When does a Dirac level dive? Critical couplings of the softened Coulomb field r/(r² + 0.09) in two dimensions

In the continuum in two dimensions (ħ = c = 1, unit mass), the radial Dirac equations are G′ + κG/r = (1 + E − V)F and F′ − κF/r = (1 − E + V)G. Here V = −ζf, with f = r/(r² + 0.09). For κ = −1/2, 1/2 and −3/2, bound the ζ at which the lowest level reaches the lower continuum, E = −1. Errors are relative to that ζ.

Bounds are rounded outwards (lower ones down, upper ones up). Errors come from the printed numbers.

At E = −1, eliminating F leaves the form ∫[(G′ + κG/r)²/(ζf) + (2 − ζf)G²] dr, which is positive until the level dives. Completing the square with any y(r) gives ζ ≥ inf L, where L = (2 + y′ − 2κy/r)/((1 + y²)f). Setting the form to zero for a trial G, with averages in G², gives ζ ≤ (1 + √(1 + PK))/P, with P = ⟨f⟩ and K = ⟨(G′/G + κ/r)²/f⟩. From a simple start, and with coefficients from convex optimization, each step adds the term that does best and can be rounded and proved in interval arithmetic, with near ties going to the shorter formula. A few of the others, picked by rank, are compared with it, using unrounded and uncertified optima. The tables give L at a few radii, the lower bound's error, and the time to round and prove it. Errors are measured from the middle of a validated node count's interval.

Take κ = −1/2.
1. With y = 0.5, L = (2 + 0.5/r)/(1.25f) ≥ 1.61, tightest at r ≈ 0.44.
2. Adding r/√(4 + r²) removes 78% of the error. That gain would be 99% as large with r/(4 + r²) and 55% with r e^(−r). The constant drops out. With y = 1.97r/√(4 + r²), y′ + y/r = 1.97(8 + r²)/(4 + r²)^(3/2) and L ≥ 2.11, tightest at r ≈ 0.41 and 2.0.
3. Adding r/(0.01 + r²) removes 36% of the error. That gain would be 93% as large with r e^(−5r) and under 1% with r/(1 + r). With y = 1.94r/√(4 + r²) − 0.018r/(0.01 + r²), y′ + y/r = 1.94(8 + r²)/(4 + r²)^(3/2) − 3.6/(1 + 100r²)² and L ≥ 2.16, tightest at r ≈ 0.39 and 2.0.
A node count gives 2.2478 < ζ < 2.2479.
step | L(0.1) | L(0.29) | L(0.57) | L(1) | L(2) | error | time
1 | 5.60 | 1.79 | 1.68 | 2.18 | 3.68 | 28% | 6 ms
2 | 3.93 | 2.18 | 2.15 | 2.20 | 2.12 | 6.1% | 30 ms
3 | 3.035 | 2.207 | 2.206 | 2.254 | 2.168 | 3.9% | 60 ms
G = √r e^(−1.3r) has P ≈ 1.16518 and K = ⟨1.3²/f⟩ = 1.69546, so ζ ≤ 2.339 (4.1%). G = √r e^(−r²) has P ≈ 1.26881 and K = ⟨(2r)²/f⟩ = 0.84√2 √π ≈ 2.10557, so ζ ≤ 2.299 (2.3%).

Take κ = 1/2.
1. With y = −0.5, L = (2 + 0.5/r)/(1.25f) ≥ 1.61, tightest at r ≈ 0.44.
2. Adding 1/√r removes 89% of the error. That gain would be about as large with 1/r. With y = 1.6 − 1.46/√r, y′ − y/r = −1.6/r + 2.19/r^(3/2) and L ≥ 2.76, tightest at r ≈ 0.38 and 1.1.
3. Adding r/(0.04 + r²) removes 74% of the error. That gain would be 73% as large with e^(−2r). With y = 2.6 − 3.43/√r + 0.992r/(0.04 + r²), y′ − y/r = −2.6/r + 5.145/r^(3/2) − 1240r²/(1 + 25r²)² and L ≥ 2.868, tightest at r ≈ 0.18, 0.54 and 1.7.
A node count gives 2.90634 < ζ < 2.90635.
step | L(0.1) | L(0.33) | L(0.64) | L(1.1) | L(2) | error | time
1 | 5.60 | 1.69 | 1.74 | 2.32 | 3.68 | 45% | 5 ms
2 | 5.47 | 2.78 | 2.81 | 2.77 | 3.05 | 5.0% | 60 ms
3 | 3.251 | 2.923 | 2.878 | 2.906 | 2.881 | 1.3% | 90 ms
G = r^(3/2) e^(−1.8r) has P ≈ 0.949981 and K = ⟨(2/r − 1.8)²/f⟩ = 2.9496, so ζ ≤ 3.11 (7.0%). G = r⁴ e^(−9.4√r) has P ≈ 1.03638 and K = ⟨(4.5/r − 4.7/√r)²/f⟩ ≈ 2.96209, so ζ ≤ 2.9115 (0.18%).

Take κ = −3/2.
1. With y = 0.7, L = (2 + 2.1/r)/(1.49f) ≥ 2.76, tightest at r ≈ 0.63.
2. Adding r/(4 + r²) removes 90% of the error. That gain would be 98% as large with r/(2 + r). The constant drops out. With y = 4.24r/(4 + r²), y′ + 3y/r = 8.48(8 + r²)/(4 + r²)² and L ≥ 3.197, tightest at r ≈ 0.49 and 1.2.
A node count gives 3.2470 < ζ < 3.2471.
step | L(0.2) | L(0.43) | L(0.73) | L(1.2) | L(2) | error | time
1 | 5.45 | 2.95 | 2.79 | 3.21 | 4.19 | 15% | 7 ms
2 | 3.846 | 3.204 | 3.213 | 3.200 | 3.457 | 1.5% | 20 ms
G = r^(3/2) e^(−2.3r) has P ≈ 1.10776 and K = ⟨2.3²/f⟩ = 5.33002, so ζ ≤ 3.275 (0.86%). G = r^(7/2) e^(−8.9√r) has P ≈ 1.12266 and K = ⟨(2/r − 4.45/√r)²/f⟩ ≈ 5.40996, so ζ ≤ 3.260 (0.40%).

The local and trial bounds alone prove that κ = −1/2 dives before κ = 1/2, and prove that κ = 1/2 dives before κ = −3/2.